The transverse-field Ising model on a polyhedron of 20 triangles and 4 quadrilaterals, at Γ = 1

With Pauli matrices on 16 sites, H = C − Γ Σ Xᵢ and C = Σ J ZᵢZⱼ over 38 bonds:
J = 2 on 3–8, 3–9, 4–7, 5–16, 6–7, 10–14, 13–14, 15–16
J = 1 on 1–16, 3–4, 3–7, 5–6, 5–13, 6–13, 7–8, 9–10, 9–15, 10–15, 12–14, 13–16, 14–15, 14–16
J = −1 on 1–2, 1–9, 1–15, 2–3, 2–4, 2–5, 4–5, 4–6, 6–12, 7–11, 8–9, 8–10, 8–11, 10–11, 11–12, 12–13
Bound the lowest energy E₀.

Bounds are rounded outwards (lower ones down, upper ones up), and the values g(b) are rounded down before they are summed. Errors come from the printed bounds.

C is least, −30, in 2 configurations, such as {1…6,14,15} down, which frustrates 1–9, 3–4, 5–6, 6–12, 7–8, 9–10, 13–16, 14–15. So −30 − 16×1 = −46 ≤ E₀ ≤ −30. Give each site half of its bonds' energy, of size at most ½Σ|J|. Xᵢ anticommutes with that, so E₀ ≥ −4×√(1² + 2²) − 8×√(1² + 3²) − 4×√(1² + 3.5²) ≥ −48.803. That ignores frustration. Sharing out only 0.3C, and bounding the rest by C's minimum, E₀ ≥ −0.7×30 − 4×√(1² + 0.6²) − 8×√(1² + 0.9²) − 4×√(1² + 1.05²) ≥ −42.228.

No off-diagonal element is positive, so E₀ ≥ min Hψ/ψ over configurations, for any ψ > 0 (Barta). Take ψ = r^(C/2) with r = 0.734. If flipping site i raises C by 2bᵢ, then Hψ/ψ = Σ g(bᵢ) with g(b) = −b/2 − 0.734ᵇ, which is at least −3.615 at b = 7, −3.157 at 6, −2.714 at 5, −2.291 at 4, −1.896 at 3, −1.539 at 2, −1.234 at 1, −1 at 0, −0.863 at −1, −0.857 at −2, −1.029 at −3, −1.446 at −4, −2.194 at −5, −3.395 at −6, −5.213 at −7. The worst configuration at 8 of the 30 values of C:
C | configurations | down spins of the worst | Hψ/ψ
−30 | 2 | {1…6,14,15} | 4g(5) + 8g(4) + 4g(2) ≥ −35.34
−28 | 4 | {1,2,3,5,7,14,15} | g(6) + 3g(5) + 5g(4) + g(3) + 6g(2) ≥ −33.884
−26 | 12 | {1…5,14,15} | g(6) + 3g(5) + 6g(4) + 4g(2) + g(1) + g(−2) ≥ −33.292
−10 | 3070 | {1,2,4,5,6,8,9} | 2g(6) + g(5) + g(4) + g(3) + 5g(2) + 2g(0) + g(−1) + g(−2) + g(−4) + g(−7) ≥ −31.289
−2 | 6470 | {3,7} | 2g(6) + 2g(3) + 6g(2) + 2g(−2) + 2g(−4) + 2g(−7) ≥ −34.372
0 | 6728 | {2,3,4,6} | 2g(5) + 3g(4) + 2g(2) + 3g(0) + 2g(−2) + 2g(−4) + 2g(−7) ≥ −33.411
10 | 2718 | {2,3,4,7} | g(6) + g(3) + 3g(2) + 3g(0) + g(−1) + g(−2) + 3g(−4) + g(−6) + 2g(−7) ≥ −32.549
30 | 10 | {2,11} | 2g(0) + 4g(−2) + 6g(−4) + 4g(−7) ≥ −34.956
The other 22 values of C give at least −33.692, so Barta's bound is E₀ ≥ −35.34.

The eigenvector certifies −32.40664 ≤ E₀ ≤ −32.40663. It has mean X ≈ 0.30, and weight ≈ 0.65 on the 2 minima of C. Optimized Barta and Rayleigh bounds, with sizes counted after symmetry, and errors from that upper end relative to the 2.40663 that it gains below −30:
  log ψ ∝ C (1 parameter): −35.311 (121%) and −30.836 (65%)
  a weight per bond (20 parameters, 0.3 s): −32.948 (22%) and −32.106 (12%)
  + ZᵢZⱼ at distance 2 (47 parameters, 0.8 s): −32.627 (9.2%) and −32.336 (2.9%)
  + all ZᵢZⱼ (64 parameters, 0.7 s): −32.593 (7.7%) and −32.355 (2.1%)
  + any function of each bᵢ (94 parameters, 15 s): −32.452 (1.9%) and −32.393 (0.57%)
Minimizing ⟨H⟩ subject only to ⟨O†O⟩ ≥ 0 needs no enumeration. It gives −33.317 (38%; 200 moments) with O spanned by 1 and single Paulis and −33.145 (31%; 740 moments, 0.1 s) with bond ZZ too.

The two simple lower bounds at other fields, each retuned, with wC shared out among the sites and the rest bounded by C's minimum:
Γ | w | anticommutation ≥ | r | Barta ≥ | E₀ ≤
0.25 | 0.1 | −33.13 | 0.583 | −30.64 | −30.14
3 | 0.9 | −66.69 | 0.8634 | −58.05 | −53.21
10 | 1 | −166.70 | 0.9523 | −163.40 | −161.53